Heat-bath dynamics of the Blume–Emery–Griffiths chain

Each site of an infinite chain has a spin +, 0 or −. A configuration's weight has a factor 3 for each bond ++ or −−, 1/2 for each bond +− or −+ and 2 for each spin +. At rate 1 each site is redrawn given all the others. Bound the generator's gap Δ in equilibrium.

All bounds are rounded outwards (lower ones down, upper ones up). The percentage width comes from the printed bounds.

Minus the generator is H = Σhᵢ, with projectors hᵢ = 1 − (conditional average over site i). In each context, with a dot for that site, the odds of +:0:− are
72:4:1 in +·+
12:2:1 in +·0 0·+
6:2:3 in +·− −·+
2:1:1 in 0·0
1:1:3 in 0·− −·0
1:2:18 in −·−

Path coupling gives Δ ≥ κ if a one-site difference between two copies always heals faster, by κ, than it spreads. The difference heals at rate 1, and spreads at the total variation by which it shifts a neighbour's law. When the site beyond is +, 0, −, that is:
difference | either side | worst total
+/0 | 52/385, 3/10, 19/55 | 38/55
+/− | 30/77, 3/5, 45/77 | 6/5
0/− | 14/55, 7/20, 9/35 | 7/10
So κ = 1 − 6/5 = −1/5, which fails.

H² is H plus anticommutators, and only nearby ones can be negative. They obey {hᵢ,hⱼ} ≥ −c(hᵢ + hⱼ), with c the largest canonical correlation below 1 between the two sites, given the rest. The leading cases, one for each nonzero value:
context | joint weights | c²
+··+ | [[432,24,6], [24,4,2], [6,2,3]] | 0.08569
+··0 | [[72,12,6], [4,2,2], [1,1,3]] | 63525x² − 11143x + 45 = 0, x = 0.1713
+··− | [[72,24,36], [4,4,12], [1,2,18]] | 0.1882
0··0 | [[12,2,1], [2,1,1], [1,1,3]] | 400x² − 129x + 1 = 0, x = 0.3146
0··− | [[12,4,6], [2,2,6], [1,2,18]] | 69300x² − 22159x + 135 = 0, x = 0.3135
−··− | [[6,2,3], [2,2,6], [3,6,54]] | 148225x² − 42274x + 225 = 0, x = 0.2798
So c ≤ 0.561: H² ≥ (1 − 2c)H has coefficient −0.122 and fails.

The transfer matrix on +, 0, − is [[12,2,1], [4,2,2], [2,2,6]]/2. From (x − 3)(2x² − 14x + 5) = 0 its top eigenvalue is (7 + √39)/2, with left vector (1, 0.2129, 0.1968) and right (1, 0.4257, 0.3936). Unrounded, these give P(++) = 0.776, P(+0) = 0.055, P(+−) = 0.025, P(0+) = 0.055, P(00) = 0.012, P(0−) = 0.011, P(−+) = 0.025, P(−0) = 0.011, P(−−) = 0.030.

Upper bounds. A test function Σₓe^(ikx)uₓ gives Δ ≤ f/S, its Dirichlet form over its variance, per site. Below, [w] is 1 where the string w occurs and 0 elsewhere. For u = spin at k = 0, f sums probability × rate × |change|² over one direction of each move that contributes: +(0→+)+ 0.0390 × 72/77 × 1; +(0→+)0 0.00831 × 4/5 × 1; +(0→+)− 0.00768 × 6/11 × 1; +(−→+)+ 0.00976 × 72/77 × 4; +(−→+)0 0.00416 × 4/5 × 4; +(−→+)− 0.0115 × 6/11 × 4; +(−→0)+ 0.00976 × 4/77 × 1; +(−→0)0 0.00416 × 2/15 × 1; +(−→0)− 0.0115 × 2/11 × 1; 0(0→+)+ 0.00831 × 4/5 × 1; 0(0→+)0 0.00177 × 1/2 × 1; 0(0→+)− 0.00164 × 1/5 × 1; 0(−→+)+ 0.00416 × 4/5 × 4; 0(−→+)0 0.00177 × 1/2 × 4; 0(−→+)− 0.00491 × 1/5 × 4; 0(−→0)+ 0.00416 × 2/15 × 1; 0(−→0)0 0.00177 × 1/4 × 1; 0(−→0)− 0.00491 × 1/5 × 1; −(0→+)+ 0.00768 × 6/11 × 1; −(0→+)0 0.00164 × 1/5 × 1; −(0→+)− 0.00151 × 1/21 × 1; −(−→+)+ 0.0115 × 6/11 × 4; −(−→+)0 0.00491 × 1/5 × 4; −(−→+)− 0.0136 × 1/21 × 4; −(−→0)+ 0.0115 × 2/11 × 1; −(−→0)0 0.00491 × 1/5 × 1; −(−→0)− 0.0136 × 2/21 × 1. S is the Fourier sum of the covariances at all distances, and both come from unrounded values. The best few distinct bounds from each length of string, with k the best multiple of π/2 or π/3 for each u:
u | mean | covariance at distance 0, 1, … | k | S | f | Δ ≤
spin | 0.790 | 0.299, 0.131, 0.0591 | 0 | 0.777 | 0.197 | 0.254
[+] | 0.856 | 0.123, 0.0427, 0.0186 | 0 | 0.276 | 0.0916 | 0.332
[−] | 0.0663 | 0.0619, 0.0256, 0.0115 | 0 | 0.155 | 0.0413 | 0.267
[+] − [0] | 0.779 | 0.328, 0.0712, 0.0278 | 0 | 0.5707 | 0.2805 | 0.492
[++] | 0.776 | 0.174, 0.101, 0.0351 | 0 | 0.5020 | 0.2234 | 0.446
[−−] | 0.0300 | 0.0291, 0.0127, 0.00526 | 0 | 0.0737 | 0.0285 | 0.387
[+++] | 0.703 | 0.209, 0.143, 0.0830 | 0 | 0.764 | 0.406 | 0.532
[−−−] | 0.0136 | 0.0134, 0.00598, 0.00261 | 0 | 0.034518 | 0.017396 | 0.504
Optimizing u on 2, 3, 4, 5 sites (6, 18, 54, 162 parameters, 0.1 s) gives Δ ≤ 0.237, 0.229, 0.226, 0.224 at k = 0.

Lower bounds. Let εₘ be the least nonzero level of m consecutive terms with the worst fixed boundary. Terms more than 1 apart commute, so their products are ≥ 0, and ‖h‖ ≤ 1. Squaring the block and adding its translates, as Knabe did, then gives Δ ≥ (mεₘ − 1)/(m − 1), which no length below makes positive. Gosset and Mozgunov's weights j(m + 1 − j) on the terms give (35/32)(ε₅ − 1/7) at m = 5. A semidefinite program also finds a γ for which H² − γH splits into positive m-term pieces and positive distant products, so Δ ≥ γ.
m | largest matrix | εₘ ≥ | that boundary | Gosset–Mozgunov | unknowns in the program | γ | seconds
2 | 9 | 0.4391 | 0…0 | none | 27 | 0.0480 | 0.03
3 | 27 | 0.2825 | −…− | none | 324 | 0.117 | 0.1
4 | 81 | 0.2122 | −…− | 0.0145 | 3159 | 0.159 | 9
5 | 243 | 0.1855 | −…− | 0.0466 | – | not run | 0.3

So 0.159 ≤ Δ ≤ 0.224, a width of 29% of the upper bound.